A two-dimensional donor in a disc with a magnetic field and a Neumann wall: Temple and Lehmann bounds

In effective atomic units, H = ½(−i∇ + A)² − 1/r acts in the 2D continuum region r < 12, with ∂ψ/∂r = 0 at r = 12. The vector potential A_φ = 0.025r describes a uniform field B = 0.05. States go as e^(imφ). Enclose E, the lowest level with m = −2. Levels are counted within that sector.

Bounds, including intermediate ones, are rounded outwards (lower ones down, upper ones up). Gaps and percentages come from the printed numbers.

If E < ρ ≤ E₂, the second level, then (H − E)(H − ρ) ≥ 0. That gives Temple's E ≥ ⟨H⟩ − variance/(ρ − ⟨H⟩) whenever ⟨H⟩ < ρ. Here ½(m/r + A_φ)² = 2/r² − 0.05 + 0.0003125r². A polynomial with one node whose local energy Hψ/ψ is proved to exceed −0.0468 shows that E₂ does too. Rounding down, take ρ = −0.047.

Put r = 12x and write the radial function as r² f(x). On 0 < x < 1,
  Hf = [−25x f″ − 125f′ − (600 + 360x − 324x³)f]/(7200x).
The measure is x⁵ dx, and f needs f′(1) = −2f(1). The first three basis functions are
  f₁ = 3 − 2x,  Hf₁ = −(31/144)/x + 1/60 + (1/10)x + (27/200)x² − (9/100)x³
  f₂ = 4x − 3x²,  Hf₂ = −(5/72)/x − 5/24 + (1/20)x + (3/20)x² + (9/50)x³ − (27/200)x⁴
  f₃ = 5x² − 4x³,  Hf₃ = −5/24 − (1/8)x + (1/12)x² + (1/5)x³ + (9/40)x⁴ − (9/50)x⁵
i, j | ⟨fᵢ, fⱼ⟩ | ⟨fᵢ, Hfⱼ⟩ | ⟨Hfᵢ, Hfⱼ⟩
1, 1 | 2/7 | −41359/1512000 | ≈0.00300526039
1, 2 | 43/168 | −193519/8316000 | ≈0.00252855678
2, 2 | 7/30 | −330791/16632000 | ≈0.00215348671
1, 3 | 83/360 | −1517/75600 | 2097457/960960000
2, 3 | 211/990 | −148391/8648640 | ≈0.00188739765
3, 3 | 13/66 | −637279/43243200 | 973993/576576000

Alone, f₁ has ⟨H⟩ = −41359/432000 ≈ −0.0957 and variance 0.001353. Subtracting 0.001353/0.0487 ≈ 0.0278 gives E ≥ −0.1235.
The 2×2 secular equation ε² + 0.132212ε + 0.00217400 ≈ 0 has roots −0.11296 and −0.019244 (rounded up), so E ≤ −0.11296. Lehmann's vector, which maximizes the Temple bound, is near
  f = 2f₁ − f₂ = 6 − 8x + 3x²,
  Hf = −(13/36)/x + 29/120 + (3/20)x + (3/25)x² − (9/25)x³ + (27/200)x⁴,
with ⟨H⟩ ≈ −0.10279 and variance 9.566e-4. Subtracting 9.566e-4/0.05579 ≈ 0.01715 gives E ≥ −0.1200.
The 3×3 secular equation ε³ + 0.00524824ε² − 0.0202155ε − 8.08660e-4 ≈ 0 has roots −0.11833, −0.043611 and 0.15670 (rounded up), so E ≤ −0.11833. Lehmann's vector is near
  f = 3f₁ − f₃ = 9 − 6x − 5x² + 4x³,
  Hf = −(31/48)/x + 31/120 + (17/40)x + (193/600)x² − (47/100)x³ − (9/40)x⁴ + (9/50)x⁵,
with ⟨H⟩ ≈ −0.1015 and variance 9.988e-4. Subtracting 9.988e-4/0.0545 ≈ 0.0183 gives E ≥ −0.1198.

More polynomials close the gap, which is given relative to Δ = E₂ − E ≈ 0.0727:
functions | Ritz upper | Temple with Ritz's vector | Lehmann lower | gap/Δ | seconds
1 | −0.095 | −0.124 | −0.124 | 0.40 | 0.002
2 | −0.1129 | −0.1303 | −0.1197 | 0.094 | 0.003
3 | −0.1183 | −0.1255 | −0.1197 | 0.019 | 0.003
4 | −0.11936 | −0.12050 | −0.11960 | 0.0033 | 0.004
6 | −0.1194594 | −0.1194645 | −0.1194638 | 6.1e-5 | 0.007
8 | −0.1194596170 | −0.1194596249 | −0.1194596231 | 8.4e-8 | 0.01

At ρ = −0.047, raising the lower bound from −0.1197 to −0.1194596231 closes 17% of the 3-function gap.

Local-energy bounds on the same level as the outer wall moves:
outer wall's r | lower | upper
8.4 | −0.135207 | −0.135206
10.8 | −0.124037 | −0.124036
12 | −0.119460 | −0.119459
15.6 | −0.113811 | −0.113810
Enlarging the cavity from 8.4 to 10.8 raises the level, which couldn't happen with ψ = 0 on that wall.